Which excitation classes a density-matrix bound needs: BeAsH, (6e, 7o)

The model geometry is Cs, with these bond lengths in Å: Be–As 1.98; As–H 1.57. Angle: H–As–Be 68°. H is the Coulomb Hamiltonian of 6 electrons in the 7 natural orbitals of a ¹A′ CASSCF/cc-pVDZ solution, with 16 inner orbitals (12 a′, 4 a″) kept full. This finite model is defined by its integrals in double precision, and its lower bounds say nothing about the continuum.

Orbitals (Cs labels; main atomic weights):
1 (a′): σ(As–H); As 4p 50%, H 1s 43%
2 (a″): π(Be–As); As 4p 83%, Be 2p 17%
3 (a′): σ(Be–As); As 4p 55%, Be 2s 32%
4 (a′): σ*(Be–As); Be 2s 51%, As 4p 39%
5 (a″): π*(Be–As); Be 2p 77%, As 4p 17%
6 (a′): σ*(As–H); As 4p 47%, H 1s 39%
7 (a′): Be 2p

The determinant Φ with occupations |2220000⟩ lies at −2249.2889 hartree. E is H's lowest singlet eigenvalue, in millihartree (mEh) from there, and −E will be called the correlation energy. If operators are sorted by whether each index is filled or empty in Φ, which classes tighten the lower bound?

Energy bounds are rounded outwards (lower ones down, upper ones up). The gaps and percentages that follow come from the printed numbers.

⟨H⟩ is linear in the one- and two-electron density matrices (the moments), so its minimum under conditions that every state obeys is a lower bound, here certified in interval arithmetic. The minimizing moments are called the optimum. With annihilators a, occupations n = a†a and their total N, ⟨B†B⟩ ≥ 0 for any linear combination B of monomials aa (D), a†a† (Q) or a†a (G). For aaa (T1) or a†aa (T2), the three-electron terms cancel in ⟨B†B + BB†⟩ ≥ 0. The moments are spin-invariant, and obey the sum rules ⟨X(N − 6)⟩ = ⟨XS_z⟩ = 0 for X = 1 or a†a.

Full CI (260 ¹A′ functions) gives a state Ψ with the leading weights |2220000⟩ 0.901, |2111100⟩ 0.023, |2202000⟩ 0.018, |2020200⟩ 0.013, |0220020⟩ 0.0098, |2200200⟩ 0.0043 and occupations 1.952, 1.935, 1.907, 0.078, 0.070, 0.034, 0.024. Ψ proves E ≤ −81.276 and is numerically exact, so a lower bound's gap to that is its own slack. DQG gives E ≥ −94.16 in 0.08 s, a gap of 12.884 mEh, or 16% of the correlation energy.

Write o for an annihilator on the filled orbitals 1, 2 and 3, and v for one on the empty 4, 5, 6 and 7. The column Φ has ⟨B†B⟩, or ⟨B†B + BB†⟩, in Φ for a monomial B on distinct spin orbitals. Moments are uncertified. Barring one class of monomials from the B of DQG gives:
class | monomials | Φ | E ≥ without it | factor on the gap
oo (D) | C(6,2) = 15 | 1 | −100.44 | ×1.49
ov (D) | 6×8 = 48 | 0 | −96.81 | ×1.21
vv (D) | C(8,2) = 28 | 0 | −101.3 | ×1.55
o†o† (Q) | C(6,2) = 15 | 0 | −96.70 | ×1.20
o†v† (Q) | 6×8 = 48 | 0 | −94.37 | ×1.02
v†v† (Q) | C(8,2) = 28 | 1 | −96.67 | ×1.19
o†o (G) | 6×6 = 36 | 0 | −107.1 | ×2.00
o†v (G) | 6×8 = 48 | 0 | −336 | ×19.8
v†o (G) | 8×6 = 48 | 1 | −324 | ×18.8
v†v (G) | 8×8 = 64 | 0 | −116.0 | ×2.70

Without vv, the optimum violates D, for example on orbitals 3 [σ(Be–As)], 4 [σ*(Be–As)] and 7 [Be 2p]. Take B₁ = a₃↓a₃↑, B₂ = a₄↓a₄↑ and B₃ = a₇↓a₇↑.
rounded mean of | Ψ | optimum
B₁†B₁ = n₃↑n₃↓ | 0.936 | 0.935
B₂†B₂ = n₄↑n₄↓ | 0.023 | 0.023
B₃†B₃ = n₇↑n₇↓ | 0.006 | 0.000
B₁†B₂ = a†₃↑a†₃↓a₄↓a₄↑ | −0.136 | −0.165
B₁†B₃ = a†₃↑a†₃↓a₇↓a₇↑ | −0.048 | −0.084
B₂†B₃ = a†₄↑a†₄↓a₇↓a₇↑ | 0.008 | −0.016
For B = B₁ + 3B₂ + 3B₃, the last column gives ⟨B†B⟩ = 0.935 + 9×0.023 + 9×0.000 − 6×0.165 − 6×0.084 − 18×0.016 = −0.640, against 0.237 in Ψ.

Without o†o†, the optimum violates Q, for example on orbitals 2 [π(Be–As)], 3 [σ(Be–As)] and 5 [π*(Be–As)]. Take B₁ = a†₅↑a†₅↓, B₂ = a†₃↑a†₃↓ and B₃ = a†₂↑a†₂↓.
rounded mean of | Ψ | optimum
B₁†B₁ = (1−n₅↑)(1−n₅↓) = 1 − n₅↑ − n₅↓ + n₅↑n₅↓ | 0.949 | 0.947
B₂†B₂ = (1−n₃↑)(1−n₃↓) = 1 − n₃↑ − n₃↓ + n₃↑n₃↓ | 0.029 | 0.032
B₃†B₃ = (1−n₂↑)(1−n₂↓) = 1 − n₂↑ − n₂↓ + n₂↑n₂↓ | 0.017 | 0.023
B₁†B₂ = a₅↓a₅↑a†₃↑a†₃↓ = a†₃↑a†₃↓a₅↓a₅↑ | −0.065 | −0.087
B₁†B₃ = a₅↓a₅↑a†₂↑a†₂↓ = a†₂↑a†₂↓a₅↓a₅↑ | −0.117 | −0.144
B₂†B₃ = a₃↓a₃↑a†₂↑a†₂↓ = a†₂↑a†₂↓a₃↓a₃↑ | 0.014 | −0.007
For B = B₁ + 2B₂ + 4B₃, the last column gives ⟨B†B⟩ = 0.947 + 4×0.032 + 16×0.023 − 4×0.087 − 8×0.144 − 16×0.007 = −0.169, against 0.365 in Ψ.

Without o†v, the optimum violates G, for example on orbitals 2 [π(Be–As)], 3 [σ(Be–As)], 4 [σ*(Be–As)] and 5 [π*(Be–As)]. Take B₁ = a†₅↑a₂↑, B₂ = a†₃↑a₄↑ and B₃ = a†₃↓a₄↓.
rounded mean of | Ψ | optimum
B₁†B₁ = n₂↑(1−n₅↑) = n₂↑ − n₂↑n₅↑ | 0.960 | 0.827
B₂†B₂ = (1−n₃↑)n₄↑ = n₄↑ − n₃↑n₄↑ | 0.034 | 0.138
B₃†B₃ = (1−n₃↓)n₄↓ = n₄↓ − n₃↓n₄↓ | 0.034 | 0.138
B₁†B₂ = a†₂↑a₅↑a†₃↑a₄↑ = −a†₂↑a†₃↑a₅↑a₄↑ | −0.042 | −0.331
B₁†B₃ = a†₂↑a₅↑a†₃↓a₄↓ = −a†₂↑a†₃↓a₅↑a₄↓ | −0.089 | −0.335
B₂†B₃ = a†₄↑a₃↑a†₃↓a₄↓ = −a†₃↓a†₄↑a₄↓a₃↑ | 0.010 | 0.000
For B = B₁ + B₂ + B₃, the last column gives ⟨B†B⟩ = 0.827 + 0.138 + 0.138 − 2×0.331 − 2×0.335 + 2×0.000 = −0.229, against 0.786 in Ψ.

Now add one three-index class to DQG. An eigenvalue is the least value of a condition's mean square over B with coefficients of norm 1, here at the DQG optimum (– if above −10⁻⁵).
class | monomials | Φ | eigenvalue | E ≥ | gap closed
ooo (T1) | C(6,3) = 20 | 1 | – | −94.16 | 0%
oov (T1) | C(6,2)×8 = 120 | 0 | −0.0099 | −91.85 | 18%
ovv (T1) | 6×C(8,2) = 168 | 0 | −0.0087 | −90.94 | 25%
vvv (T1) | C(8,3) = 56 | 1 | – | −94.16 | 0%
o†oo (T2) | 6×C(6,2) = 90 | 0 | −0.0018 | −94.13 | 0.2%
o†ov (T2) | 6×6×8 = 288 | 0 | −0.0097 | −91.91 | 17%
o†vv (T2) | 6×C(8,2) = 168 | 1 | – | −94.16 | 0%
v†oo (T2) | 8×C(6,2) = 120 | 1 | – | −94.16 | 0%
v†ov (T2) | 8×6×8 = 384 | 0 | −0.013 | −89.63 | 35%
v†vv (T2) | 8×C(8,2) = 224 | 0 | −0.0055 | −93.64 | 4.0%

Within v†ov, the DQG optimum violates T2, for example on orbitals 1 [σ(As–H)], 5 [π*(Be–As)] and 6 [σ*(As–H)]. Take B₁ = a†₅↓a₆↑a₁↓ and B₂ = a†₅↑a₆↑a₁↑ (braces are anticommutators).
rounded mean of | Ψ | DQG
{B₁†, B₁} = n₁↓(1−n₅↓)n₆↑ + (1−n₁↓)n₅↓(1−n₆↑) = n₅↓ − n₁↓n₅↓ + n₁↓n₆↑ − n₅↓n₆↑ | 0.005 | 0.001
{B₂†, B₂} = n₁↑(1−n₅↑)n₆↑ + (1−n₁↑)n₅↑(1−n₆↑) | 0.003 | −0.001
{B₁†, B₂} = −[n₆↑ + (1−n₆↑)]a†₁↓a†₅↑a₅↓a₁↑ = −a†₁↓a†₅↑a₅↓a₁↑ | −0.001 | −0.005
The last column's −0.001 for B₂ is already impossible, and the cross term makes it worse. For B = B₁ + B₂, ⟨B†B + BB†⟩ = 0.001 − 0.001 − 2×0.005 = −0.010, against 0.006 in Ψ. Alone, this 2×2 block gives E ≥ −93.89, closing 2.1% of the gap.

Two classes in the same B also bring their cross terms. The best six of the 21 pairs within T1 or T2:
pair | their separate shares | E ≥ | gap closed
o†vv with v†ov | 0% and 35% | −86.69 | 58%
o†oo with v†ov | 0.2% and 35% | −87.05 | 55%
o†ov with v†vv | 17% and 4.0% | −87.24 | 54%
oov with vvv | 18% and 0% | −87.60 | 51%
o†ov with v†ov | 17% and 35% | −87.79 | 49%
oov with ovv | 18% and 25% | −88.54 | 44%

Across o†vv and v†ov, the DQG optimum violates T2, for example on orbitals 1 [σ(As–H)], 2 [π(Be–As)], 4 [σ*(Be–As)], 5 [π*(Be–As)], 6 [σ*(As–H)] and 7 [Be 2p]. Take B₁ = a†₂↓a₇↑a₆↑, B₂ = a†₅↓a₄↑a₁↑ and B₃ = a†₅↓a₆↑a₁↑, with {B₁†, B₂} = 0.
rounded mean of | Ψ | DQG
{B₁†, B₁} = (1−n₂↓)n₆↑n₇↑ + n₂↓(1−n₆↑)(1−n₇↑) = n₂↓ − n₂↓n₆↑ − n₂↓n₇↑ + n₆↑n₇↑ | 0.9421 | 0.9470
{B₂†, B₂} = n₁↑n₄↑(1−n₅↓) + (1−n₁↑)(1−n₄↑)n₅↓ | 0.0262 | 0.0374
{B₃†, B₃} = n₁↑(1−n₅↓)n₆↑ + (1−n₁↑)n₅↓(1−n₆↑) | 0.0033 | 0.0031
{B₁†, B₃} = −[n₆↑ + (1−n₆↑)]a†₅↓a†₇↑a₂↓a₁↑ = −a†₅↓a†₇↑a₂↓a₁↑ | −0.0333 | −0.0599
{B₂†, B₃} = [n₁↑(1−n₅↓) − (1−n₁↑)n₅↓]a†₄↑a₆↑ = (n₁↑ − n₅↓)a†₄↑a₆↑ | 0.0039 | 0.0131
For B = B₁ − 3B₂ + 10B₃, the last column gives ⟨B†B + BB†⟩ = 0.9470 + 9×0.0374 + 100×0.0031 − 20×0.0599 − 60×0.0131 = −0.3904, against 0.6079 in Ψ. Alone, this 3×3 block gives E ≥ −93.90, closing 2.0% of the gap.

Across o†oo and v†ov, the DQG optimum violates T2, for example on orbitals 1 [σ(As–H)], 2 [π(Be–As)] and 5 [π*(Be–As)]. Take B₁ = a†₅↓a₅↑a₂↑ and B₂ = a†₁↓a₂↑a₁↑.
rounded mean of | Ψ | DQG
{B₁†, B₁} = n₂↑n₅↑(1−n₅↓) + (1−n₂↑)(1−n₅↑)n₅↓ = n₅↓ + n₂↑n₅↑ − n₂↑n₅↓ − n₅↑n₅↓ | 0.0053 | 0.0061
{B₂†, B₂} = n₁↑(1−n₁↓)n₂↑ + (1−n₁↑)n₁↓(1−n₂↑) | 0.0065 | −0.0010
{B₁†, B₂} = −[n₂↑ + (1−n₂↑)]a†₁↓a†₅↑a₅↓a₁↑ = −a†₁↓a†₅↑a₅↓a₁↑ | −0.0007 | −0.0053
The last column's −0.0010 for B₂ is already impossible, and the cross term makes it worse. For B = B₁ + B₂, ⟨B†B + BB†⟩ = 0.0061 − 0.0010 − 2×0.0053 = −0.0055, against 0.0104 in Ψ. Alone, this 2×2 block gives E ≥ −94.01, closing 1.2% of the gap.

From the best pair, classes are added according to the eigenvalue that they expose at the last optimum.
added | eigenvalue | spin-adapted operators | E ≥ | gap over −E | DQG gap closed | seconds
o†vv, v†ov | −0.016 | 210 | −86.69 | 6.7% | 58% | 0.2
o†oo | −0.010 | 246 | −84.39 | 3.8% | 76% | 0.3
o†ov | −0.0025 | 354 | −83.68 | 3.0% | 81% | 0.6
v†vv | −0.0016 | 442 | −82.470 | 1.5% | 91% | 0.8
v†oo | −0.00045 | 490 | −81.857 | 0.71% | 95% | 1.0
ooo, oov, ovv, vvv | not calculated | 637 | −81.857 | 0.71% | 95% | 1.2

With 33% of the operators, o†vv and v†ov bring 61% of what all of T1 and T2 bring.